Confining the equilibrium size of ¹B₂u in two electrons on four charges 2/3 (60° rhombus)

Two electrons move in the continuum around fixed point charges: X(1), X(2), X(3) and X(4) go round a rhombus of side R, whose angle at X(1) is 60°. In atomic units Ĥ = h₁ + h₂ + 1/r₁₂ + C/R, with h = −∇²/2 − (2/3)/r_X(1) − (2/3)/r_X(2) − (2/3)/r_X(3) − (2/3)/r_X(4). Here C/R is the centres' exact repulsion, so C is 5·(4/9)/1 + (4/9)/1.732 ≈ 2.479. The point group is D2h, with X(1) at (0.87, 0, 0)R, X(2) at (0, 0.50, 0)R, X(3) at (−0.87, 0, 0)R and X(4) at (0, −0.50, 0)R. E(R) is the lowest level in ¹B₂u (transforming like y). Where is its minimum, with the shape held fixed?

Bounds are rounded outwards (lower ones down, upper ones up), C is rounded down in the bound for small R, and each chord's constant term comes from its rounded slope. Gaps and percentages come from the printed numbers, and the gaps are rounded up.

At each size, h is replaced by certified lower bounds on its levels, and 1/r₁₂ by the smaller (Q r₁₂ Q)⁻¹ on a set Q of orbital pairs. That is Bazley's lower bound on E, and it also gives a ρ below the next level. A normalized ψ of K correlated Gaussians gives the upper bound λ, with residual r = (Ĥ − λ)ψ. For a shift c that makes Ĥ + c positive, (Ĥ − E)(Ĥ − ρ)/(Ĥ + c) ≥ 0. This weighted form of Temple's inequality puts E within the gap μ(ρ + c)/(ρ − λ) of λ, for a certified μ ≥ ⟨r|(Ĥ + c)⁻¹|r⟩, rounded up far enough to cover the rounding of λ. An uncertified scan with a small basis locates the well and guides the choice of sizes. At R = 7.45, where ρ = −0.361 and c = 1.758:

K | λ | weighted gap
8 | −0.4679 | 0.00439·1.397/0.1069 ≤ 0.0574
16 | −0.4698 | 0.000949·1.397/0.1088 ≤ 0.0122
32 | −0.47027 | 0.000181·1.397/0.10927 ≤ 0.00232
64 | −0.470353 | 2.55×10⁻⁵·1.397/0.109353 ≤ 0.000326
128 | −0.4703622 | 2.83×10⁻⁶·1.397/0.1093622 ≤ 0.0000362
256 | −0.47036320 | 3.92×10⁻⁷·1.397/0.10936320 ≤ 0.00000501

The well's lowest upper bound is U = −0.47036320, at R = 7.45. Other sizes, each with its own c, can do with fewer Gaussians where they lie well above that:

R | Bazley | ρ | K | λ | weighted gap | best lower bound L | seconds
1.7 | −0.3005 | −0.140 | 8 | −0.284 | 0.0119·2.542/0.144 ≤ 0.211 | −0.3005 | 21
3.1 | −0.4646 | −0.346 | 64 | −0.455280 | 6.84×10⁻⁵·1.505/0.109280 ≤ 0.000943 | −0.456223 | 31
3.9 | −0.4736 | −0.355 | 128 | −0.465723 | 8.42×10⁻⁶·1.38/0.110723 ≤ 0.000105 | −0.465828 | 60
4.6 | −0.4734 | −0.357 | 128 | −0.4672513 | 7.53×10⁻⁶·1.335/0.1102513 ≤ 0.0000912 | −0.4673425 | 61
5.3 | −0.4729 | −0.368 | 128 | −0.4680869 | 6.17×10⁻⁶·1.315/0.1000869 ≤ 0.0000811 | −0.4681680 | 54
5.9 | −0.4731 | −0.369 | 128 | −0.4690421 | 5.18×10⁻⁶·1.341/0.1000421 ≤ 0.0000695 | −0.4691116 | 55
6.4 | −0.4734 | −0.368 | 128 | −0.4697596 | 4.41×10⁻⁶·1.355/0.1017596 ≤ 0.0000588 | −0.4698184 | 58
6.75 | −0.4730 | −0.366 | 256 | −0.47011486 | 4.97×10⁻⁷·1.357/0.10411486 ≤ 0.00000648 | −0.47012134 | 170
6.97 | −0.4732 | −0.365 | 256 | −0.47025946 | 4.78×10⁻⁷·1.37/0.10525946 ≤ 0.00000623 | −0.47026569 | 160
7.12 | −0.4739 | −0.363 | 256 | −0.47032264 | 4.17×10⁻⁷·1.379/0.10732264 ≤ 0.00000536 | −0.47032800 | 160
7.21 | −0.4738 | −0.363 | 256 | −0.47034692 | 3.56×10⁻⁷·1.384/0.10734692 ≤ 0.00000459 | −0.47035151 | 150
7.26 | −0.4733 | −0.362 | 256 | −0.47035604 | 3.81×10⁻⁷·1.387/0.10835604 ≤ 0.00000488 | −0.47036092 | 190
7.45 | −0.4730 | −0.361 | 256 | −0.47036320 | 3.92×10⁻⁷·1.397/0.10936320 ≤ 0.00000501 | −0.47036821 | 160
7.52 | −0.4736 | −0.360 | 256 | −0.47035518 | 4.09×10⁻⁷·1.401/0.11035518 ≤ 0.00000520 | −0.47036038 | 160
7.57 | −0.4734 | −0.359 | 256 | −0.47034611 | 3.37×10⁻⁷·1.404/0.11134611 ≤ 0.00000425 | −0.47035036 | 150
7.67 | −0.4726 | −0.358 | 256 | −0.47031966 | 4.34×10⁻⁷·1.409/0.11231966 ≤ 0.00000545 | −0.47032511 | 150
7.85 | −0.4729 | −0.357 | 256 | −0.47024589 | 3.49×10⁻⁷·1.418/0.11324589 ≤ 0.00000437 | −0.47025026 | 150
8.15 | −0.4724 | −0.354 | 128 | −0.4700539 | 2.49×10⁻⁶·1.432/0.1160539 ≤ 0.0000308 | −0.4700847 | 50
8.6 | −0.4716 | −0.350 | 128 | −0.4696345 | 1.77×10⁻⁶·1.452/0.1196345 ≤ 0.0000215 | −0.4696560 | 82
9.4 | −0.4736 | −0.346 | 64 | −0.468611 | 1.16×10⁻⁵·1.481/0.122611 ≤ 0.000141 | −0.468752 | 27
10.7 | −0.4678 | −0.343 | 64 | −0.4666200 | 8.16×10⁻⁶·1.516/0.1236200 ≤ 0.0001001 | −0.4667201 | 25
12.5 | −0.4661 | −0.330 | 32 | −0.463855 | 5.16×10⁻⁵·1.562/0.133855 ≤ 0.000603 | −0.464458 | 44
15 | −0.4673 | −0.326 | 32 | −0.460700 | 3.05×10⁻⁵·1.579/0.134700 ≤ 0.000358 | −0.461058 | 20

Scaling lengths by R turns R²Ĥ into a kinetic energy plus R times a fixed potential, so R²E is concave and lies above its chords. Between sizes a and b, R²(E − U) is therefore at least its own chord less |U|(R − a)(b − R). Give each size with L > U the reach w = R√((L − U)/|U|), rounded down. By Cauchy–Schwarz, E stays above U between two sizes whose reaches add up to more than the step between them:

R | L − U | w | w + next w, against the step
1.7 | 0.16986320 | 1.02 | 1.557 > 1.4
3.1 | 0.01414020 | 0.537 | 0.919 > 0.8
3.9 | 0.00453520 | 0.382 | 0.75 > 0.7
4.6 | 0.00302070 | 0.368 | 0.73 > 0.7
5.3 | 0.00219520 | 0.362 | 0.666 > 0.6
5.9 | 0.00125160 | 0.304 | 0.521 > 0.5
6.4 | 0.00054480 | 0.217 | 0.37 > 0.35
6.75 | 0.00024186 | 0.153 | 0.253 > 0.22
6.97 | 0.00009751 | 0.1 | 0.1615 > 0.15
7.12 | 0.00003520 | 0.0615 | 0.0974 > 0.09
7.21 | 0.00001169 | 0.0359 | 0.0518 > 0.05
7.26 | 0.00000228 | 0.0159 | —
7.45 | −0.00000501 | no reach | —
7.52 | 0.00000282 | 0.0184 | 0.0579 > 0.05
7.57 | 0.00001284 | 0.0395 | 0.1085 > 0.1
7.67 | 0.00003809 | 0.069 | 0.19 > 0.18
7.85 | 0.00011294 | 0.121 | 0.319 > 0.3
8.15 | 0.00027850 | 0.198 | 0.531 > 0.45
8.6 | 0.00070720 | 0.333 | 0.883 > 0.8
9.4 | 0.00161120 | 0.55 | 1.491 > 1.3
10.7 | 0.00364310 | 0.941 | 2.341 > 1.8
12.5 | 0.00590520 | 1.4 | 3.5 > 2.5
15 | 0.00930520 | 2.1 | —

For small R, uniting the centres and dropping the electrons' repulsion (1s², charge 8/3) gives E ≥ −64/9 + 2.4788/R, which is at least 1.15 up to R = 0.3. Its reach there is 0.556, and 1.576 > 1.4 joins it to R = 1.7. Over R ≤ 15, then, E is lowest between R = 7.26 and 7.52 (±1.8%), which proves a local minimum. The chords there, rounded down to R²E ≥ 25.45587158 − 6.92113868R and 26.30478314 − 7.03508654R, keep E above −0.4704432 and −0.4703750, so that minimum is in [−0.4704432, −0.47036320]. Reaching R = 15 from there costs at least 0.00930520. The minimum is between 0.02591875 and 0.0259988 below separated centres with one 1s electron on a charge 2/3 and one 1s electron on another charge 2/3 (−2/9 − 2/9 = −4/9), a depth known to ±0.15%. Other ways of breaking up, or of changing shape, may lie lower. Bazley's bounds alone first exceed U at R = 3.1 and 10.7, going outwards.